Cutting a seven-site cluster with 11 bonds into fragments: lower bounds in the attractive Hubbard model

The seven sites have one orbital each, and the 11 bonds are 1–2–3–4–5–6, 1–6, 2–6, 3–5, 3–7, 4–7 and 5–7. The Hamiltonian is H = −t Σ hᵢⱼ + U Σ nᵢ↑nᵢ↓, where hᵢⱼ = Σσ (c†ᵢσ cⱼσ + h.c.) hops along a bond. Here t = 1 and U = −2, so energies are in units of t.

We bound E₀, the lowest energy of this finite lattice model with six electrons, using interacting pieces of at most five sites.

Bounds are rounded outwards (lower ones down, upper ones up). Gaps and percentages come from the printed numbers.

From above, the best determinant found gives −13.208 and a Lanczos vector of spin 0 over 1225 determinants gives E₀ ≤ −13.515, with a hopping energy of −9.90. For a lower bound, put xᵢ = nᵢ − 1 and qᵢ = xᵢ²/2. Since Σxᵢ = −1, the on-site terms equal −2Σqᵢ + 1, and any multiple μ(Σxᵢ + 1) can be subtracted. If H is cut into pieces, E₀ is at least the sum of their lowest eigenvalues, each taken over all electron numbers N and spins S (Anderson's bound).

Start with the connected triples. Each term is shared equally among those of the 15 pieces that contain it. Here μ = 0, which leaves a constant of 1. Like pieces share a row.

piece | how many | N, S | energy ≥
−0.5h₁₂ − 0.2h₂₃ − (2/3)q₁ − (2/7)q₂ − (2/9)q₃ | 2 | 2, 0 or 4, 0 | −1.44288
−(1/2)(h₁₂ + h₁₆) − (1/3)h₂₆ − (2/3)q₁ − (2/7)(q₂ + q₆) | 1 | 2, 0 | −2.14221
−0.2h₂₃ − (1/3)h₃₄ − (2/7)q₂ − (2/9)q₃ − 0.4q₄ | 4 | 2, 0 or 4, 0 | −1.07045
−0.2h₂₃ − 0.25h₃₅ − (2/7)q₂ − (2/9)(q₃ + q₅) | 2 | 2, 0 or 4, 0 | −0.87396
−0.2h₂₃ − (1/3)h₂₆ − (2/7)(q₂ + q₆) − (2/9)q₃ | 2 | 2, 0 or 4, 0 | −1.02632
−(1/3)(h₃₄ + h₄₅) − 0.25h₃₅ − (2/9)(q₃ + q₅) − 0.4q₄ | 2 | 2, 0 | −1.46900
−(1/3)(h₃₄ + h₃₇) − 0.5h₄₇ − (2/9)q₃ − 0.4(q₄ + q₇) | 2 | 2, 0 | −1.86108

So E₀ ≥ 1 − 2×1.44288 − 2.14221 − 4×1.07045 − 2×0.87396 − 2×1.02632 − 2×1.46900 − 2×1.86108 = −18.77049. The pieces' ground states disagree: ⟨h₂₆⟩ is 1.23 in {1, 2, 6} but 1.73 in {2, 5, 6} (the symmetry-averaged trial state has 0.35), and ⟨q₃⟩ is 0.290 in {2, 3, 5} but 0.452 in {1, 2, 3} (the trial state has 0.309). Moving a little of a term to the piece where it contributes the higher energy raises the sum.

The next table tunes the shares, then adds a free-electron piece that spans the whole graph (its minimum is −Σ|one-electron levels|), and then lets overlapping pieces trade terms Sᵢ·Sⱼ, xᵢxⱼ and longer hops that cancel in the sum. Each entry has its own tuned μ. A piece that lies inside a larger one is dropped.

pieces | how many | sites in each | equal | tuned | free piece | trades | gap/hopping energy | seconds
bonds | 11 | 2 | −22.920 | −22.517 | −15.330 | −15.330 | 18% | 0.8
stars (a site and its neighbours) | 4 | 4–5 | −15.283 | −14.134 | −14.028 | −13.729 | 2.2% | 1.0
connected triples | 15 | 3 | −18.771 | −16.915 | −14.633 | −14.501 | 10% | 1.1
triangles and squares | 6 | 3–4 | −17.469 | −16.489 | −14.832 | −14.541 | 10% | 0.8
connected sets of four | 20 | 4 | −17.968 | −14.319 | −14.135 | −13.873 | 3.6% | 3.1
fused triangles and squares (joined in pairs where they share a bond) | 4 | 4–5 | −15.369 | −13.973 | −13.946 | −13.778 | 2.7% | 1.8

For the stars, the three steps remove 65%, 6% and 17% of the equal shares' gap. The connected triples end above the triangles and squares, although the latter have up to four sites.

Here is a whole certificate on the stars, with the shares from the column “trades” rounded. Here μ = 0.3, which leaves a constant of 0.7. Copies are images under the symmetries of H. A piece's slack is its mean in the symmetry-averaged trial state less its bound.

piece | copies | N, S | energy ≥ | slack
−0.54h₁₂ − 0.06h₁₃ − 0.4h₁₆ − 0.39h₂₃ − 0.36h₂₆ − 0.15h₃₆ − q₁ − 2.1q₂ + 0.09q₃ + 0.06q₆ − 0.16x₁ − 0.35x₂ − 0.05x₃ − 0.23x₆ + 0.07x₁x₂ − 0.07x₁x₆ + 0.01x₃x₆ + 0.49S₁·S₂ − 0.49S₁·S₆ − 0.1S₂·S₃ + 0.01S₃·S₆ | 2 | 4, 0 | −2.662 | 0.041
−0.32h₂₃ − 0.05(h₂₄ + h₂₇) − 0.14h₂₅ − 0.55(h₃₄ + h₃₇) − 0.35h₃₅ − 0.4(h₄₅ + h₅₇) − 0.49h₄₇ + 0.04q₂ − 2.09q₃ − (q₄ + q₇) + 0.01x₂ − 0.27x₃ − 0.15(x₄ + x₇) − 0.3x₅ − 0.01x₂x₅ + 0.06(x₃x₄ + x₃x₇) − 0.06(x₄x₅ + x₅x₇) + 0.1S₂·S₃ − 0.01S₂·S₅ + 0.41(S₃·S₄ + S₃·S₇) − 0.41(S₄·S₅ + S₅·S₇) | 2 | 3, 1/2 | −3.784 | 0.041
−0.06(h₁₂ + h₁₆) + 0.06(h₁₃ + h₁₅) − 0.29(h₂₃ + h₅₆) + 0.05(h₂₄ + h₂₇ + h₄₆ + h₆₇) + 0.29(h₂₅ + h₃₆) − 0.28h₂₆ − 0.05(h₃₄ + h₃₇ + h₄₅ + h₅₇) − 0.3h₃₅ − 0.02h₄₇ + 0.02x₁ + 0.27(x₂ + x₆) + 0.32(x₃ + x₅) | 1 | free | −1.573 | 0.087

So E₀ ≥ 0.7 − 2×2.662 − 2×3.784 − 1.573 = −13.765. The slacks of all copies add up to 0.251, which is this certificate's gap up to rounding, and 35% of that lies in the free piece. The best entry in the table of all the cuts gives −13.729 ≤ E₀ ≤ −13.515.